An electron in a spherical cavity with a metal wall: local-energy bounds

In effective atomic units, H = −½∇² − 3/(36 − r²) acts in the 3D continuum region r < 6, with ψ = 0 at r = 6. The potential is the attraction to the electron's image in the grounded wall. Bound E, the lowest level with ℓ = 2, from both sides. Levels are counted within that sector.

Bounds are rounded outwards (lower ones down, upper ones up). Gaps come from the printed numbers.

Put r = 6x and write the radial function as r² f(x). On 0 < x < 1,
  Hf = [−(x − x³)f″ − (6 − 6x²)f′ − 6x f]/(72x − 72x³).
The boundary condition is f(1) = 0. If f > 0 inside, E lies between the extremes of the local energy e = Hf/f (Barta). For e to stay finite, f needs f′(0) = 0 and f″(1) = −3f′(1).

Degree 3 allows:
  f = (1 − x)(7 + 7x − 8x²) = 7 − 15x² + 8x³,
  f′ = −30x + 24x²,
  f″ = −30 + 48x,
  (72x − 72x³)·Hf = 168x − 192x² − 120x³ + 144x⁴,
  e = (7 + 6x)/(21 + 42x − 3x² − 24x³).
Expand both polynomials in x^j(1 − x)^(3 − j):
j | numerator | denominator | ratio
0 | 7 | 21 | 0.333
1 | 27 | 105 | 0.257
2 | 33 | 144 | 0.229
3 | 13 | 36 | 0.361
The denominators are positive, so f has no other zero and e is a weighted mean of the ratios. Rows 2 and 3, rounded outwards, prove 0.229 ≤ E ≤ 0.362. Subdivision sharpens that to 0.261 ≤ E ≤ 0.362, with e least near x = 0.47.

Degree 7 does better:
  f = (1 − x)(53 + 53x − 46x² − 45x³ + 16x⁴ + 19x⁵ − 8x⁶) = 53 − 99x² + x³ + 61x⁴ + 3x⁵ − 27x⁶ + 8x⁷,
  f′ = −198x + 3x² + 244x³ + 15x⁴ − 162x⁵ + 56x⁶,
  f″ = −198 + 6x + 732x² + 60x³ − 810x⁴ + 336x⁵,
  (72x − 72x³)·Hf = 1068x − 24x² − 2988x³ − 132x⁴ + 3612x⁵ − 540x⁶ − 1620x⁷ + 624x⁸,
  e = (89 + 176x + 14x² − 159x³ − 31x⁴ + 52x⁵)/(318 + 636x + 42x² − 546x³ − 174x⁴ + 210x⁵ + 66x⁶ − 48x⁷).
Expand both polynomials in x^j(1 − x)^(7 − j):
j | numerator | denominator | ratio
0 | 89 | 318 | 0.27987
1 | 799 | 2862 | 0.27918
2 | 2939 | 10536 | 0.27895
3 | 5666 | 20334 | 0.27865
4 | 6108 | 21912 | 0.27875
5 | 3654 | 13050 | 0.28000
6 | 1124 | 4032 | 0.27877
7 | 141 | 504 | 0.27976
Rows 3 and 5, rounded outwards, prove 0.27864 ≤ E ≤ 0.28000. Subdivision sharpens that to 0.27893 ≤ E ≤ 0.27988, with e least near x = 0.38.

The next level in the sector is Δ ≈ 0.684 higher. Polynomials fitted to flatten e about a numerical solution's energy, checked exactly, give:
degree | lower | upper | gap/Δ | seconds
5 | 0.2764 | 0.2812 | 0.0070 | 0.007
7 | 0.27911 | 0.27928 | 2.5e-4 | 0.009
9 | 0.2791952 | 0.2791973 | 3.1e-6 | 0.01
11 | 0.279196264 | 0.279196284 | 2.9e-8 | 0.02

At E ≈ 0.2792 the eigenfunction's series begins 1 − 1.86x² + 1.19x⁴, and f/53 begins 1 − 1.87x² + 0.0189x³ + 1.15x⁴ + 0.0566x⁵. The printed f of degree 7 has ⟨r⟩ ≈ 4.061, against 4.061 for the eigenfunction (both uncertified). Its bounds are 0.0014 Δ apart, while its mean energy is only 3.4e-8 Δ above E (from unrounded values).

Local-energy bounds on the lowest level at four values of ℓ:
ℓ | lower | upper
0 | −0.00001 | 0.00001
1 | 0.11919 | 0.11920
2 | 0.27919 | 0.27920
3 | 0.47713 | 0.47714
So E lies above the lowest levels of ℓ = 0 and 1, and below every level of ℓ = 3.